Spin conditions in density-matrix bounds: BiH₃⁺ with Bi–H at 2.6 Å, (7e, 7o)

The model geometry is C3v, with these bond lengths in Å: each Bi–H 1.76. Angle: H1–Bi–H2 109°. From there Bi–H1, Bi–H2 and Bi–H3 are set to 2.6 Å, the pieces moving rigidly. H is the Coulomb Hamiltonian of 7 electrons in the 7 natural orbitals of a ²A′ CASSCF/def2-SVP (core potential on Bi) solution, with 9 inner orbitals (6 a′, 3 a″) kept full. This finite model is defined by its integrals in double precision, and its lower bounds say nothing about the continuum.

Orbitals (Cs labels; main atomic weights):
1 (a′): Bi 6s
2 (a′): σ(Bi–H1); Bi 6p 47%, H1 1s 35%
3 (a″): σ(Bi–H2, Bi–H3); H2/H3 1s 52%, Bi 6p 47%
4 (a′): nonbonding; H 1s 67%, Bi 6p 29%
5 (a′): σ*(Bi–H1); Bi 6p 52%, H1 1s 31%
6 (a″): σ*(Bi–H2, Bi–H3); Bi 6p 52%, H2/H3 1s 47%
7 (a′): σ*(Bi–H); Bi 6p 68%, H 1s 29%

The determinant Φ with occupations |2221000⟩ and unpaired spins up lies at −214.6997 hartree. E is H's lowest doublet eigenvalue, in millihartree (mEh) from there, and −E will be called the correlation energy. How much does each way of imposing the spin tighten the lower bound, and can the bounds order the doublet and the quartet of this H?

Energy bounds are rounded outwards (lower ones down, upper ones up). The gaps and percentages that follow come from the printed numbers.

⟨H⟩ is linear in the one- and two-electron density matrices (the moments), so its minimum under conditions that every state obeys is a lower bound, here certified in interval arithmetic. The minimizing moments are called the optimum. With annihilators a, occupations n = a†a and their total N, ⟨B†B⟩ ≥ 0 for any linear combination B of monomials aa (D), a†a† (Q) or a†a (G). For aaa (T1) or a†aa (T2), the three-electron terms cancel in ⟨B†B + BB†⟩ ≥ 0. T2′ is ⟨B†B + CC†⟩ ≥ 0, where C is of type a†aa and B adds single annihilators to it.

Full CI (404 ²A′ functions) gives a state Ψ with the leading weights |2221000⟩ 0.645, |2211010⟩ 0.029, |2121100⟩ 0.029, |2021200⟩ 0.026, |2201020⟩ 0.026, |2022001⟩ 0.023 and occupations 1.983, 1.696, 1.696, 1.013, 0.213, 0.213, 0.188. Another doublet lies only about 24 mEh higher, so an optimum may resemble a mixture of states more than Ψ. Ψ proves E ≤ −164.470 and is numerically exact, so a lower bound's gap to that is its own slack. The lowest quartet (⁴A′, led by |2121001⟩ 0.623, |2112010⟩ 0.051) is at most −105.701 and the lowest sextet (⁶A′, led by |2111011⟩ 0.857, |2011111⟩ 0.131) is at most −37.3.

With only ⟨X(N − 7)⟩ = 0, for X = 1 or a†a, every spin is admitted. ⟨X(S_z − 1/2)⟩ = 0 admits every S ≥ 1/2. ⟨S²⟩ = 3/4 can also be put on spin-averaged moments. One can also fix ⟨S²⟩ together with any S_z of the doublet. In the top component, S_z = 1/2, which is Ψ's and has 4 ↑ and 3 ↓ electrons, ⟨S₋S₊⟩ = 3/4 − 1/2×3/2 = 0, so ⟨XS₊⟩ = 0 as well.

Lower bounds on E, with gaps over the correlation energy (– was not run):
imposed | moments | DQG | DQG+T1 | DQG+T1+T2′ | seconds | ⟨S²⟩ at DQG
no spin | 365 | −183.25 (11%) | −173.38 (5.4%) | −165.756 (0.78%) | 0.09/0.2/1.3 | 0.65
S², averaged | 365 | −183.19 (11%) | −173.19 (5.3%) | −165.754 (0.78%) | 0.08/0.2/1.2 | 0.75
S_z = 1/2 alone | 923 | −177.03 (7.6%) | −169.74 (3.2%) | – | 0.5/0.9 | 0.83
S², S_z = 1/2, S₊ | 923 | −176.56 (7.4%) | −169.61 (3.1%) | −165.094 (0.38%) | 0.5/0.9/6.3 | 0.75

The top component closes 35% of the averaged DQG gap.

With S_z = 1/2 alone, the DQG optimum breaks ⟨XS₊⟩ = 0 for X = a†₇↓a₇↑.
term of XS₊ | Ψ | that optimum
a†₁↑a†₇↓a₇↑a₁↓ | 0.000 | 0.000
a†₂↑a†₇↓a₇↑a₂↓ | 0.003 | 0.009
a†₃↑a†₇↓a₇↑a₃↓ | 0.003 | 0.009
a†₄↑a†₇↓a₇↑a₄↓ | 0.003 | −0.001
a†₅↑a†₇↓a₇↑a₅↓ | −0.015 | −0.012
a†₆↑a†₇↓a₇↑a₆↓ | −0.015 | −0.012
n₇↓ − n₇↑n₇↓ | 0.021 | 0.027
sum | 0.000 | 0.020

Even in the top component, the DQG optimum violates T1, for example on orbitals 2 [σ(Bi–H1)], 3 [σ(Bi–H2, Bi–H3)], 4 [nonbonding], 5 [σ*(Bi–H1)] and 6 [σ*(Bi–H2, Bi–H3)]. Take B₁ = a₅↑a₄↑a₂↑ and B₂ = a₆↑a₄↑a₃↑ (braces are anticommutators).
rounded mean of | Ψ | DQG
{B₁†, B₁} = n₂↑n₄↑n₅↑ + (1−n₂↑)(1−n₄↑)(1−n₅↑) = 1 − n₂↑ − n₄↑ − n₅↑ + n₂↑n₄↑ + n₂↑n₅↑ + n₄↑n₅↑ | 0.019 | −0.006
{B₂†, B₂} = n₃↑n₄↑n₆↑ + (1−n₃↑)(1−n₄↑)(1−n₆↑) | 0.019 | −0.006
{B₁†, B₂} = [n₄↑ + (1−n₄↑)]a†₂↑a†₅↑a₆↑a₃↑ = a†₂↑a†₅↑a₆↑a₃↑ | 0.017 | 0.015
The last column's −0.006 for B₁ is already impossible, and the cross term makes it worse. For B = B₁ − B₂, ⟨B†B + BB†⟩ = −0.006 − 0.006 − 2×0.015 = −0.042, against 0.004 in Ψ. Alone, this 2×2 block gives E ≥ −176.50, closing 0.5% of the gap.

There too, the DQG optimum violates T2, for example on orbitals 1 [Bi 6s], 4 [nonbonding] and 7 [σ*(Bi–H)]. Take B₁ = a†₁↓a₄↑a₁↑ and B₂ = a†₁↓a₇↑a₁↑.
rounded mean of | Ψ | DQG
{B₁†, B₁} = n₁↑(1−n₁↓)n₄↑ + (1−n₁↑)n₁↓(1−n₄↑) = n₁↓ − n₁↑n₁↓ + n₁↑n₄↑ − n₁↓n₄↑ | 0.0017 | −0.0006
{B₂†, B₂} = n₁↑(1−n₁↓)n₇↑ + (1−n₁↑)n₁↓(1−n₇↑) | 0.0023 | −0.0010
{B₁†, B₂} = [n₁↑(1−n₁↓) − (1−n₁↑)n₁↓]a†₄↑a₇↑ = (n₁↑ − n₁↓)a†₄↑a₇↑ | −0.0006 | −0.0031
The last column's −0.0010 for B₂ is already impossible, and the cross term makes it worse. For B = B₁ + B₂, ⟨B†B + BB†⟩ = −0.0006 − 0.0010 − 2×0.0031 = −0.0078, against 0.0028 in Ψ. Alone, this 2×2 block gives E ≥ −176.50, closing 0.5% of the gap.

With averaged moments, the DQG optimum violates T1, for example on orbitals 2 [σ(Bi–H1)], 3 [σ(Bi–H2, Bi–H3)], 4 [nonbonding], 5 [σ*(Bi–H1)], 6 [σ*(Bi–H2, Bi–H3)] and 7 [σ*(Bi–H)]. Take B₁ = a₆↑a₅↑a₃↑, B₂ = a₇↑a₅↑a₂↑ and B₃ = a₅↑a₄↑a₂↑.
rounded mean of | averaged Ψ | DQG
{B₁†, B₁} = n₃↑n₅↑n₆↑ + (1−n₃↑)(1−n₅↑)(1−n₆↑) = 1 − n₃↑ − n₅↑ − n₆↑ + n₃↑n₅↑ + n₃↑n₆↑ + n₅↑n₆↑ | 0.060 | 0.045
{B₂†, B₂} = n₂↑n₅↑n₇↑ + (1−n₂↑)(1−n₅↑)(1−n₇↑) | 0.051 | 0.028
{B₃†, B₃} = n₂↑n₄↑n₅↑ + (1−n₂↑)(1−n₄↑)(1−n₅↑) | 0.025 | 0.014
{B₁†, B₂} = [n₅↑ + (1−n₅↑)]a†₃↑a†₆↑a₇↑a₂↑ = a†₃↑a†₆↑a₇↑a₂↑ | −0.019 | −0.011
{B₁†, B₃} = −[n₅↑ + (1−n₅↑)]a†₃↑a†₆↑a₄↑a₂↑ = −a†₃↑a†₆↑a₄↑a₂↑ | 0.015 | 0.019
{B₂†, B₃} = −[n₂↑n₅↑ − (1−n₂↑)(1−n₅↑)]a†₇↑a₄↑ = (1 − n₂↑ − n₅↑)a†₇↑a₄↑ | 0.017 | 0.023
For B = B₁ + B₂ − 2B₃, the last column gives ⟨B†B + BB†⟩ = 0.045 + 0.028 + 4×0.014 − 2×0.011 − 4×0.019 − 4×0.023 = −0.061, against 0.045 in the averaged Ψ.

The quartet is bounded with averaged moments and ⟨S²⟩ = 15/4. With the top component's bounds and the two trial energies, that encloses its height above the doublet.
conditions | quartet ≥ | at least | at most
DQG | −152.6 | −152.6 − (−164.470) = 11.870 | −105.701 − (−176.56) = 70.859
DQG+T1 | −131.0 | −131.0 − (−164.470) = 33.470 | −105.701 − (−169.61) = 63.909
DQG+T1+T2′ | −124.01 | −124.01 − (−164.470) = 40.460 | −105.701 − (−165.094) = 59.393
DQG proves that the doublet is the lower of the two in these orbitals, and the last rung pins the splitting to a width of 18.933, or 32% of the trial energies' difference.